The second electron miniband of an InGaAs-based superlattice with four layers in 13 nm

At zero in-plane momentum, an electron's envelope u(z) has H = −(d/dz) p (d/dz) + V, with p = (38.1/m) meV nm² for a relative mass m. These model layers repeat without end:

layer | material | d (nm) | V (meV) | m
1 | In0.52Al0.48As | 2.5 | 520 | 0.075
2 | In0.53Ga0.47As | 3.5 | 0 | 0.043
3 | In0.52Al0.48As | 2 | 520 | 0.075
4 | In0.53Ga0.47As | 5 | 0 | 0.043

Enclose miniband 2 for all Bloch vectors, in meV.

All bounds are rounded outwards (lower ones down, upper ones up). Widths, gaps and percentages come from the printed bounds.

A free (Neumann) cut lets u jump, so it can only lower the levels. A hard (Dirichlet) one forces u = 0, and can only raise them. Neither leaves any dependence on the Bloch vector. Cutting all four interfaces leaves boxes with levels V + p(jπ/d)², from j = 0 if free and j = 1 if hard. Here p ≈ 508.0, 886.05, 508.0, 886.05 and pπ²/d² ≈ 802.2, 713.9, 1253, 349.8. Rounded outwards, the free levels start 0, 0, 349 and the hard ones 350, 714, 1323.

Cutting through the middles of layers 1 and 3 leaves two wells.

between layers | lowest free levels ≥ | lowest hard levels ≤
1 and 3 | 150.2, 599.5 | 230.0, 986.6
3 and 1 | 104.1, 424.7 | 147.3, 616.9

Sorted, these put miniband 2 in [150.2, 230.0] and miniband 3 above 424.7, which proves a gap between them.

Each level is certified by a count. A layer's solution with end values u and w gives ⟨H − E⟩ = a(u² + w²) − 2buw, where q = √(|E − V|/p), a = pq cot qd and b = pq/sin qd (hyperbolic if E < V). Adding these forms gives an exact Schur complement, a cyclic matrix in which neighbouring interfaces couple by −b (the last by +b if u is antiperiodic). So the levels below E number Σ ⌊qd/π⌋, over layers with E > V, plus that matrix's negative pivots (Wittrick–Williams).

By Floquet theory the bottom of miniband 2 is the second antiperiodic level. At E = 182.2, with p and q unrounded in the later columns:

layer | E − V | q | qd | a | b
1 | −337.8 | 0.8155 | 2.039 | 428.538 | 109.737
2 | 182.2 | 0.4535 | 1.587 | −6.565 | 401.847
3 | −337.8 | 0.8155 | 1.631 | 447.262 | 168.643
4 | 182.2 | 0.4535 | 2.267 | −336.056 | 523.805

From the interface before layer 1, the diagonal is 92.482, 421.973, 440.697, 111.206 and the corner entry 523.805. These rounded entries have pivots 92.5, 292, −113, 10.5, of the same signs as the exact ones, so the count is 0 + 1 = 1 and the bottom is above 182.2.

The top of miniband 2 is the second periodic level. At E = 199.6:

layer | E − V | q | qd | a | b
1 | −320.4 | 0.7942 | 1.985 | 418.95 | 112.93
2 | 199.6 | 0.4746 | 1.661 | −38.12 | 422.27
3 | −320.4 | 0.7942 | 1.588 | 438.57 | 171.99
4 | 199.6 | 0.4746 | 2.373 | −435.03 | 605.07

From the interface before layer 1, the diagonal is −16.08, 380.83, 400.45, 3.54 and the corner entry −605.07. These rounded entries have pivots −16.1, 1174, 249, −13.9, of the same signs as the exact ones, so the count is 0 + 2 = 2 and the top is below 199.6.

Bisecting on the same count gives the levels for each choice of cut:

cut at | bottom ≥ | top ≤ | excess over the last row's width | time
every interface | 0 | 714 | 4022% | –
every barrier | 150.2 | 230.0 | 361% | 0.1 s
middle of layer 1 only | 173.8 | 206.5 | 89% | 32 ms on average
middle of layer 2 only | 181 | 472 | 1580% | –
middle of layer 3 only | 164.4 | 212.3 | 177% | –
middle of layer 4 only | 123 | 472 | 1915% | –
no cut | 182.23 | 199.55 | – | 27 ms

The free cut in layer 3 loses about 18 at the bottom. Adding γu² just after it and subtracting γu² just before it changes nothing in the uncut crystal, but makes the bound 177.56 at γ = −220, 182.23 at γ = −440 and 158.41 at γ = −880 meV nm. These γ are chosen from the uncut crystal's edge state, as about half, once and twice its p(du/dz)/u ≈ −442 there.

With no cut, the bottom is also at most 182.24 and the top at least 199.54, so the width lies in [17.30, 17.32]. Miniband 1 ends in [123.28, 123.29], so the gap below lies in [58.94, 58.96]. Miniband 3 starts in [471.37, 471.38], so the gap above lies in [271.82, 271.84].